The spin of six strongly repelling electrons on a seven-site cluster with 14 bonds

The seven sites have one orbital each, and the 14 bonds are 1–2–…–7, 1–3, 1–7, 2–5, 2–7, 3–6, 3–7, 4–7 and 5–7. The Hamiltonian is H = −t Σ hᵢⱼ + U Σ nᵢ↑nᵢ↓, where hᵢⱼ = Σσ (c†ᵢσ cⱼσ + h.c.) hops along a bond. Here t = −1, so energies are in units of |t|.

This finite Hubbard model holds six electrons, and E(S) is its lowest energy with total spin S. Which spin does the ground state have at large U, and from which U on can that be proved?

Each U that suffices for the proof is rounded up, as are bounds marked ≤, and any U up to which a trial state wins is rounded down. Ratios and percentages come from the printed numbers.

The one-electron levels are −2.50293, −1.55101, −1, 0 (twice), 0.85986 and 4.19409. The fully polarized state fills the lowest six, for an energy of −4.1941 at any U. There is one hole, and the product of the matrix elements −t is positive around every loop, so Nagaoka's theorem puts that state among the lowest at U = ∞. Let T be the hopping, P project on states with no doubly occupied site, and Q = 1 − P. At U = ∞ only PTP is left.

S | multiplets in P | in Q | lowest of T | lowest of PTP
0 | 35 | 455 | −10.1079 | −3.4708
1 | 63 | 525 | −9.1079 | −3.7024
2 | 35 | 105 | −7.5569 | −3.9761
3 | 7 | 0 | −4.1941 | −4.1941

The septet wins at U = ∞, and since that state feels no repulsion, its energy E* ≈ −4.1941 is an upper bound at every U. For another spin, let γ be the height of PTP above E*, and κ the depth of T below E*, so that Q(H − E*)Q ≥ U − κ. With B = QTP, the Schur complement shows that this spin lies above E* once U > κ + ‖B(PTP − E*)⁻¹B†‖, and more crudely once U > κ + ‖B‖²/γ. For S = 2 the crude value is about 3.3628 + 19.154/0.2180. Keeping all of QHQ gives the exact U at which the spin passes E*. Each value is rounded up and verified (0.4 s in all), and covers every larger U.

S | κ | γ | ‖B‖² | U that suffices: crude | with the resolvent | with all of QHQ
0 | 5.9138 | 0.7233 | 27.837 | 44.4 | 24 | 16.7
1 | 4.9138 | 0.4917 | 26.268 | 58.4 | 25.4 | 19.3
2 | 3.3628 | 0.2180 | 19.154 | 91.3 | 26.3 | 21.6

So the ground state is a septet for every U ≥ 21.6. The crude test asks for 4.2 times that, and the resolvent for 1.22 times. Trial states show where full polarization fails. Moving the top electron to the lowest orbital with its spin reversed gains 3.3628, and costs U times the double occupancy Σ⟨nᵢ↑⟩⟨nᵢ↓⟩ = 0.5454×0.0115 + 0.7384×0.1561 + 0.7667×0.2262 + 2×0.7796×0.1918 + 0.6432×0.1873 + 0.7472×0.0352 ≈ 0.741. A Gutzwiller factor g on the doubly occupied amplitudes trades one for the other.

g | ⟨T⟩ − E* ≤ | double occupancy ≤ | beats E* for U <
1 | −3.3627 | 0.74085 | 4.53
0.7 | −3.1834 | 0.58348 | 5.45
0.5 | −2.6653 | 0.41681 | 6.39
0.3 | −1.4984 | 0.20464 | 7.32
0.2 | −0.6153 | 0.10262 | 5.99
0.1 | 0.4044 | 0.02780 | never

The best state with one reversed spin beats E* up to U = 21.5. The threshold for full polarization therefore lies between 21.5 and 21.6. The table's best Gutzwiller state gets to 34% of the latter. Uncertified values of E(S) − E*, for the spins that depend on U, are:

U | S = 0 | S = 1 | S = 2
1 | −4.507 | −3.852 | −2.663
2 | −3.314 | −2.992 | −2.061
5 | −1.519 | −1.435 | −0.924
10 | −0.484 | −0.480 | −0.280
20 | 0.122 | 0.020 | −0.017
50 | 0.484 | 0.304 | 0.124
100 | 0.604 | 0.398 | 0.171

Other electron numbers N < 7 go the same way.

N | E* | other S | κ | γ | ‖B‖² | U with the resolvent | with all of QHQ
2 | −4.1612 (S = 0) | 1 | −0.1073 | 0.1073 | 0.00 | 0 | 0
3 | −5.2892 (S = 1/2) | 3/2 | −0.2353 | 0.2353 | 0.00 | 0 | 0
4 | −5.8023 (S = 1) | 0 | 2.3056 | 0.2243 | 24.21 | 36.3 | 31
4 | the same | 2 | −0.7484 | 0.7484 | 0.00 | 0 | 0
5 | −5.1916 (S = 3/2) | 1/2 | 3.9163 | 0.0727 | 25.59 | 95.9 | 89.8
5 | the same | 5/2 | −0.1377 | 0.1377 | 0.00 | 0 | 0